Two electrons in H₅³⁺, with neighbouring nuclei 0.8 bohr apart

Nuclei of charges 1, 1, 1, 1 and 1 are fixed at the two apices and then the waist of a triangular bipyramid with all edges 0.8 bohr. In atomic units and in the continuum, an electron has h = −∇²/2 − Σ Zₖ/rₖ. Bound the lowest level E of H = h₁ + h₂ + 1/r₁₂.

Final and intermediate bounds are rounded outwards (lower ones down, upper ones up). Gaps come from the printed bounds.

1. The united atom. Sharing the kinetic energy and the repulsion as 1/5, 1/5, 1/5, 1/5, 1/5 makes H an average of ions of charge 5. Their bare ground state has ⟨r₁₂⟩ = 7/16, so Bazley's projection gives E ≥ −25 + min(16/7, 75/8) = −159/7 ≥ −22.72.

2. The two lowest levels e₁ and e₂ of h. With K = (κ² − ∇²)/2, each 1/rₖ is K/κ on e^(−κrₖ) and at most K/(2κ) on its K-orthogonal complement (Coulomb Sturmians). In K's inner product their normalized overlap is S = (1 + κd)e^(−κd) at distance d. So h's nth level is at least −κ²/2 if Σ Zₖ + λₙ ≤ 2κ, where λₙ is the nth largest eigenvalue of SₖₗZₗ.
At κ = 3.45, S is at most 0.2380 (d = 0.8) and 0.0608 (d = 0.8√(8/3)), and λ₁ is at most the largest row sum with the weights 0.86, 0.86, 1, 1, 1:
nuclei 1 and 2: 1 + (3·0.2380 + 0.86·0.0608)/0.86 ≤ 1.892
nuclei 3, 4 and 5: 1 + 3.72·0.2380 ≤ 1.886
As 5 + 1.892 ≤ 2·3.45, e₁ ≥ −3.45²/2 ≥ −5.96.
At κ = 2.96, S, rounded up by less than 0.001, is 0.316 and 0.102, and by interlacing λ₂ is at most the largest absolute row sum after subtracting 0.315 from every S:
nuclei 1 and 2: 0.685 + 3·0.001 + 0.214 = 0.902
nuclei 3, 4 and 5: 0.685 + 4·0.001 = 0.689
As 5 + 0.902 ≤ 2·2.96, e₂ ≥ −4.39. Without repulsion, E ≥ −2·5.96 = −11.92.

3. Projecting on the unknown orbital. With Δ = e₂ − e₁, the dipole sum rule limits each coordinate's variance in h's ground state to 1/(2Δ), so ⟨r₁₂⟩ ≤ √(3/Δ) for two electrons in it. Bazley's bound 2e₁ + min(√(Δ/3), Δ) rises with both levels, so their lower bounds may stand in.
E ≥ −2·5.96 + min(√(1.57/3), 1.57) ≥ −11.20.

4. A trial state. Put both electrons in (1 + s)e^(−s) at the centre of charge, with s = 2.8r. Its kinetic energy is (3/14)·2.8², its self-repulsion is (5373/12544)·2.8, and its potential is 2.8·v(s), with v = 1/s − (1/s + 19/14 + 5s/7 + s²/7)e^(−2s).
Charge 3 at distance 0.8√(1/3): s ≤ 1.2933 and v ≥ 0.52532.
Charge 2 at distance 0.8√(2/3): s ≤ 1.8290 and v ≥ 0.45164.
So E ≤ (3/7)·2.8² − 5.6·(3·0.52532 + 2·0.45164) + (5373/12544)·2.8 ≤ −9.32.

Result: −11.20 ≤ E ≤ −9.32. Relative to the trial state's total binding, 9.32, the gaps are 144% (united atom), 27.9% (no repulsion) and 20.2% (sum rule). A Gaussian basis gives e₁ ≈ −5.40 and e₂ ≈ −3.03 (uncertified), with which step 3 would give −9.91.

Second case. Nuclei of charges 1, 1, 1, 1 and 1 are fixed at the two apices and then the waist of a triangular bipyramid with all edges 1.1 bohr.

1. The united atom. Sharing the kinetic energy and the repulsion as 1/5, 1/5, 1/5, 1/5, 1/5 makes H an average of ions of charge 5. Their bare ground state has ⟨r₁₂⟩ = 7/16, so Bazley's projection gives E ≥ −25 + min(16/7, 75/8) = −159/7 ≥ −22.715.

2. The two lowest levels e₁ and e₂ of h.
At κ = 3.24, S is at most 0.1293 (d = 1.1) and 0.0203 (d = 1.1√(8/3)), and λ₁ is at most the largest row sum with the weights 0.85, 0.85, 1, 1, 1:
nuclei 1 and 2: 1 + (3·0.1293 + 0.85·0.0203)/0.85 ≤ 1.477
nuclei 3, 4 and 5: 1 + 3.7·0.1293 ≤ 1.479
As 5 + 1.479 ≤ 2·3.24, e₁ ≥ −3.24²/2 ≥ −5.249.
At κ = 2.99, S, rounded up by less than 0.001, is 0.160 and 0.030, and by interlacing λ₂ is at most the largest absolute row sum after subtracting 0.159 from every S:
nuclei 1 and 2: 0.841 + 3·0.001 + 0.13 = 0.974
nuclei 3, 4 and 5: 0.841 + 4·0.001 = 0.845
As 5 + 0.974 ≤ 2·2.99, e₂ ≥ −4.471. Without repulsion, E ≥ −2·5.249 = −10.498.

3. Projecting on the unknown orbital.
E ≥ −2·5.249 + min(√(0.778/3), 0.778) ≥ −9.989.

4. A trial state. Put both electrons in (1 + s)e^(−s) at the centre of charge, with s = 2.3r. Its kinetic energy is (3/14)·2.3², its self-repulsion is (5373/12544)·2.3, and its potential is 2.3·v(s), with v = 1/s − (1/s + 19/14 + 5s/7 + s²/7)e^(−2s).
Charge 3 at distance 1.1√(1/3): s ≤ 1.4607 and v ≥ 0.50202.
Charge 2 at distance 1.1√(2/3): s ≤ 2.0658 and v ≥ 0.42102.
So E ≤ (3/7)·2.3² − 4.6·(3·0.50202 + 2·0.42102) + (5373/12544)·2.3 ≤ −7.548.

Result: −9.989 ≤ E ≤ −7.548. Relative to the trial state's total binding, 7.548, the gaps are 201% (united atom), 39.1% (no repulsion) and 32.3% (sum rule). A Gaussian basis gives e₁ ≈ −4.403 and e₂ ≈ −2.788 (uncertified), with which step 3 would give −8.072.

Third case. Nuclei of charges 1, 1, 1, 1 and 1 are fixed at the two apices and then the waist of a triangular bipyramid with all edges 1.4 bohr.

1. The united atom. As in the last case.

2. The two lowest levels e₁ and e₂ of h.
At κ = 3.13, S is at most 0.0673 (d = 1.4) and 0.0064 (d = 1.4√(8/3)), and λ₁ is at most the largest row sum with the weights 0.84, 0.84, 1, 1, 1:
nuclei 1 and 2: 1 + (3·0.0673 + 0.84·0.0064)/0.84 ≤ 1.247
nuclei 3, 4 and 5: 1 + 3.68·0.0673 ≤ 1.248
As 5 + 1.248 ≤ 2·3.13, e₁ ≥ −3.13²/2 ≥ −4.899.
At κ = 3.00, S, rounded up by less than 0.001, is 0.078 and 0.009, and by interlacing λ₂ is at most the largest absolute row sum after subtracting 0.077 from every S:
nuclei 1 and 2: 0.923 + 3·0.001 + 0.069 = 0.995
nuclei 3, 4 and 5: 0.923 + 4·0.001 = 0.927
As 5 + 0.995 ≤ 2·3.00, e₂ ≥ −4.5. Without repulsion, E ≥ −2·4.899 = −9.798.

3. Projecting on the unknown orbital.
E ≥ −2·4.899 + min(√(0.399/3), 0.399) ≥ −9.434.

4. A trial state. Put both electrons in (1 + s)e^(−s) at the centre of charge, with s = 2r. Its kinetic energy is (3/14)·2², its self-repulsion is (5373/12544)·2, and its potential is 2·v(s), with v = 1/s − (1/s + 19/14 + 5s/7 + s²/7)e^(−2s).
Charge 3 at distance 1.4√(1/3): s ≤ 1.6166 and v ≥ 0.48042.
Charge 2 at distance 1.4√(2/3): s ≤ 2.2862 and v ≥ 0.39427.
So E ≤ (3/7)·2² − 4·(3·0.48042 + 2·0.39427) + (5373/12544)·2 ≤ −6.348.

Result: −9.434 ≤ E ≤ −6.348. Relative to the trial state's total binding, 6.348, the gaps are 258% (united atom), 54.3% (no repulsion) and 48.6% (sum rule). A Gaussian basis gives e₁ ≈ −3.728 and e₂ ≈ −2.553 (uncertified), with which step 3 would give −6.830.